Intermediate Hamiltonians for a sum of two powers in two dimensions

In the continuum in two dimensions, H = −∇² + V(r) (ħ = 1, mass ½), with V(r) = r² + 15r^(3/2). Bound the lowest level E with m = 0 and with |m| = 1, by splitting off a solvable harmonic Hamiltonian H₀ and projecting the rest on N functions. Errors, in brackets, are relative to the kinetic energy.

Bounds are rounded outwards (lower ones down, upper ones up). Errors come from the printed numbers.

Write H = H₀ + W with W > 0. By Cauchy–Schwarz, W ≥ Σ|i⟩(B⁻¹)ᵢⱼ⟨j| for any N functions, where Bᵢⱼ = ⟨i|1/W|j⟩. Bazley takes H₀'s lowest eigenstates, so the levels are bounded below by those of an N×N matrix, but capped at the first level of H₀ that is left out. Ritz's upper bound uses ⟨i|W|j⟩ in place of B⁻¹. Integrals and eigenvalues are enclosed in interval arithmetic, and errors are measured from the middle of a validated node count's interval. The tables give that matrix's lowest eigenvalue, the cap, and the resulting bounds.

For m = 0, 9.115 < E < 9.116, with a kinetic energy near 3.94, and the next level is between 23.83 and 23.84, with a kinetic energy near 10.3. The base potential r² leaves W = 15r^(3/2). H₀'s levels begin 2, 6 and 10, and its first two reduced radial functions are √r e^(−r²/2) and (1 − r²)√r e^(−r²/2). In the first, ⟨1/W⟩ ≈ 0.24170733, whose inverse 4.13723 replaces ⟨W⟩ ≈ 13.7859. For N = 2, with normalized functions, B ≈ [[0.2417073, 0.1812805], [0.1812805, 0.1963872]] and B⁻¹ ≈ [[13.4460, −12.4117], [−12.4117, 16.5489]].
N | matrix's lowest | cap | lower | Ritz | lower, next level
1 | 6.137 | 6 | 6.00 (79%) | 15.79 (169%) | 6.0 (173%)
2 | 6.088 | 10 | 6.08 (77%) | 11.71 (66%) | 10.0 (134%)
3 | 6.844 | 14 | 6.84 (58%) | 10.27 (29%) | 14.0 (95%)
4 | 7.595 | 18 | 7.59 (39%) | 9.66 (14%) | 18.0 (57%)
6 | 8.528 | 26 | 8.52 (15%) | 9.25 (3.4%) | 21.8 (20%)
The cap sets the lower bound on E at N = 1.

Lowering the base to r² − 6 makes W more nearly constant, but lowers the caps. In its lowest state, ⟨1/W⟩ ≈ 0.0650415, whose inverse 15.3748 replaces ⟨W⟩ ≈ 19.7859. For N = 2, with normalized functions, B ≈ [[0.0650415, 0.0249736], [0.0249736, 0.0438178]] and B⁻¹ ≈ [[19.6819, −11.2176], [−11.2176, 29.2151]].
N | matrix's lowest | cap | lower | Ritz | lower, next level
1 | 11.375 | 0 | 0.00 (231%) | 15.79 (169%) | 0.0 (231%)
2 | 9.348 | 4 | 4.00 (130%) | 11.71 (66%) | 4.0 (193%)
3 | 8.941 | 8 | 8.00 (28%) | 10.27 (29%) | 8.0 (154%)
4 | 8.908 | 12 | 8.90 (5.5%) | 9.66 (14%) | 12.0 (115%)
6 | 9.010 | 20 | 9.01 (2.7%) | 9.25 (3.4%) | 20.0 (37%)
The cap sets the lower bound on E at N = 1, 2 and 3.
The lowered base gives the better lower bound on E at N = 3, 4 and 6.

For |m| = 1, 16.973 < E < 16.974, with a kinetic energy near 7.35, and the next level is between 30.74 and 30.75, with a kinetic energy near 13.3. With the base r², H₀'s levels begin 4, 8 and 12, and its first two reduced radial functions are r^(3/2) e^(−r²/2) and (1 − r²/2)r^(3/2) e^(−r²/2). In the first, ⟨1/W⟩ ≈ 0.0604268, whose inverse 16.5489 replaces ⟨W⟩ ≈ 24.1254. For N = 2, with normalized functions, B ≈ [[0.0604268, 0.0320462], [0.0320462, 0.0547618]] and B⁻¹ ≈ [[23.9960, −14.0423], [−14.0423, 26.4783]].
N | matrix's lowest | cap | lower | Ritz | lower, next level
1 | 20.549 | 8 | 8.00 (122%) | 28.2 (153%) | 8.0 (171%)
2 | 16.826 | 12 | 12.00 (68%) | 21.86 (66%) | 12.0 (141%)
3 | 15.993 | 16 | 15.99 (13%) | 19.35 (32%) | 16.0 (111%)
4 | 15.994 | 20 | 15.99 (13%) | 18.16 (16%) | 20.0 (81%)
6 | 16.477 | 28 | 16.47 (6.9%) | 17.28 (4.2%) | 28.0 (21%)
The cap sets the lower bound on E at N = 1 and 2.

Lowering the base to r² − 6 makes W more nearly constant, but lowers the caps. In its lowest state, ⟨1/W⟩ ≈ 0.0400679, whose inverse 24.9576 replaces ⟨W⟩ ≈ 30.1254. For N = 2, with normalized functions, B ≈ [[0.0400679, 0.0150074], [0.0150074, 0.0331631]] and B⁻¹ ≈ [[30.0512, −13.5992], [−13.5992, 36.3081]].
N | matrix's lowest | cap | lower | Ritz | lower, next level
1 | 22.958 | 2 | 2.0 (204%) | 28.2 (153%) | 2.0 (216%)
2 | 18.646 | 6 | 6.0 (149%) | 21.86 (66%) | 6.0 (186%)
3 | 17.320 | 10 | 10.00 (95%) | 19.35 (32%) | 10.0 (156%)
4 | 16.9103 | 14 | 14.00 (40%) | 18.16 (16%) | 14.0 (126%)
6 | 16.842 | 22 | 16.84 (1.8%) | 17.28 (4.2%) | 22.0 (66%)
The cap sets the lower bound on E at N = 1, 2, 3 and 4.
The lowered base gives the better lower bound on E at N = 6.